Closed-form bounds for a benzenoid C₂₈H₁₆ hydrocarbon of seven rings in the Hubbard model

The molecule is C₂₈H₁₆, with the SMILES c1ccc2c(c1)cc1ccc3c4c(ccc5ccccc54)cc4ccc2c1c43. Its 28 carbons, numbered in that order, have one π orbital each, and the 34 bonds are 1–2–3–4–5–6, 7–8–…–21, 22–23–…–28, 1–6, 4–26, 5–7, 8–27, 11–28, 12–21, 13–22, 16–21 and 23–28. The Hamiltonian is H = −t Σ hᵢⱼ + U Σ nᵢ↑nᵢ↓, where hᵢⱼ = Σσ (c†ᵢσ cⱼσ + h.c.) hops along a bond. Here t = 1 and U = 2.4, so energies are in units of t.

We bracket E₀, the lowest energy of this finite lattice model with 28 π electrons, from the bond graph and its spectrum. Working figures are rounded, while bounds come from interval arithmetic.

Bounds are rounded outwards (lower ones down, upper ones up), and working figures to the nearest. Gaps and percentages come from the printed bounds, and a percentage after “at least” is rounded down.

The graph is bipartite, with the 14 atoms 1, 3, 5, 8, 10, 12, 14, 16, 18, 20, 22, 24, 26 and 28 on one sublattice and 14 on the other, so by Lieb's theorem the ground state has spin 0. Its adjacency matrix A has no zero eigenvalues, and the eigenvalues are ±x, where y = x² solves y¹⁴ − 34y¹³ + 509y¹² − … + 484 = 0. So x = 2.6198, 2.3926, 2.1210, 1.8570, 1.7726, 1.5380, 1.3916, 1.2790, 1.1065, 1 (twice), 0.8139, 0.6265 and 0.3255. Dropping the repulsion gives E₀ ≥ −2Σx ≥ −39.688.

At half filling the repulsion equals 1.2Σ(nᵢ − 1)². Shared equally among each atom's bonds, it leaves 34 dimers, whose lowest states are singlets at w/2 − √(w²/4 + 4), with w the mean of 2.4/degree over the two ends.

degrees | bonds | w | energy ≥
2 and 2 | 9 | 6/5 | −1.4881
2 and 3 | 14 | 1 | −1.5616
3 and 3 | 11 | 4/5 | −1.6397

These add up to −53.2920, worse than dropping the repulsion. Give each atom all of its repulsion and half of each hop. Its d neighbours act as one orbital with hopping √d/2, so that star's lowest energy is 0.6 − √(0.36 + d). With 16 of degree 2 and 12 of degree 3, E₀ ≥ −16×0.9363 − 12×1.2331 = −29.7780.

Langer and Mattis's bound splits H − 16.8 by spin, into two copies of Tσ + 0.6Σsᵢ(nᵢσ − ½), where Tσ is one spin's hopping and sᵢ = 2nᵢ,−σ − 1 = ±1 is conserved. With s the diagonal matrix of those signs, each is at least −½tr√(A² + 0.36 − 0.6(As + sA)). Changing sign on one sublattice reverses only the last term, so by concavity it can be dropped:
E₀ ≥ 16.8 − tr√(A² + 0.36) ≈ 16.8 − 2(2.6876 + 2.4667 + 2.2042 + 1.9515 + 1.8714 + 1.6509 + 1.5154 + 1.4127 + 1.2587 + 2×1.1662 + 1.0112 + 0.8675 + 0.6826) = −27.0256, and the certified bound is E₀ ≥ −27.026.

For upper bounds, let the two spins fill the negative levels of −A with opposite staggered potentials ±Δ. At Δ = 0.4, with ω = √(x² + Δ²), each eigenvalue ±x contributes −x²/ω to the hopping energy and Δ/ω to the total staggered moment.

x | eigenvalues | ω | x²/ω | Δ/ω
2.6198 | 2 | 2.650 | 2.590 | 0.151
2.3926 | 2 | 2.426 | 2.360 | 0.165
2.1210 | 2 | 2.158 | 2.085 | 0.185
1.8570 | 2 | 1.900 | 1.815 | 0.211
1.7726 | 2 | 1.817 | 1.729 | 0.220
1.5380 | 2 | 1.589 | 1.489 | 0.252
1.3916 | 2 | 1.448 | 1.337 | 0.276
1.2790 | 2 | 1.340 | 1.221 | 0.299
1.1065 | 2 | 1.177 | 1.040 | 0.340
1.0000 | 4 | 1.077 | 0.929 | 0.371
0.8139 | 2 | 0.907 | 0.730 | 0.441
0.6265 | 2 | 0.743 | 0.528 | 0.538
0.3255 | 2 | 0.516 | 0.205 | 0.775

The hopping energy is −37.974, and the moment per atom is m = 0.3282. Each atom's double occupancy is (1 − mᵢ²)/4, and uneven moments only lower the total, so this spin-density wave's repulsion is at most 16.8(1 − m²) ≈ 14.990, and E₀ ≤ −22.983. A self-consistent unrestricted determinant reaches −23.029, with |n↑ − n↓| = 0.47 (7), 0.46 (22), 0.39 (9), 0.38 (24), 0.37 (10, 14, 15), 0.36 (6, 25), 0.34 (3), 0.33 (17, 20), 0.32 (2), 0.31 (1), 0.30 (12, 18, 19), 0.28 (26), 0.27 (11), 0.26 (4, 8, 23), 0.25 (13), 0.24 (5, 21, 27, 28) and 0.23 (16) on the atoms in brackets.

The free determinant Φ can also be mixed with Σ(nᵢ↑ − ½)(nᵢ↓ − ½)Φ. Φ's bond orders pᵢⱼ = (sign A)ᵢⱼ run from 0.479 on 12–21 to 0.776 on 14–15. Before rounding, they have Σp⁴ = 4.631 over all pairs and Σp³ = 7.231 over bonds. By Wick's theorem the new state has norm² v = (28 + 2×4.631)/16 = 2.329, and lies (39.688 + 2×7.231)/(4v) = 5.813 above Φ. This two-state mixture has about −22.888 + 2.9065 − √(2.9065² + 5.76v), and gives E₀ ≤ −24.657.

With the two-state mixture, −27.026 ≤ E₀ ≤ −24.657, a gap of 9.6% of that state's binding energy from separate atoms. A matrix-product state of bond dimension 200 reaches −25.395, so at least 31% of that gap is on the upper side. Redoing the closed-form constructions at other U, with Δ retuned (to 0, the free determinant, for U ≤ 2), gives:

U | E₀ ≥ | ≤ spin-density wave | ≤ two-state mixture | gap to the best of these
0.5 | −36.394 | −36.187 | −36.286 | 0.30%
1 | −33.489 | −32.687 | −33.064 | 1.3%
2 | −28.657 | −25.687 | −26.996 | 6.2%
4 | −21.799 | −15.558 | −15.542 | 40%
8 | −14.208 | −8.294 | 6.669 | 71%
16 | −8.032 | −4.223 | 50.630 | 90%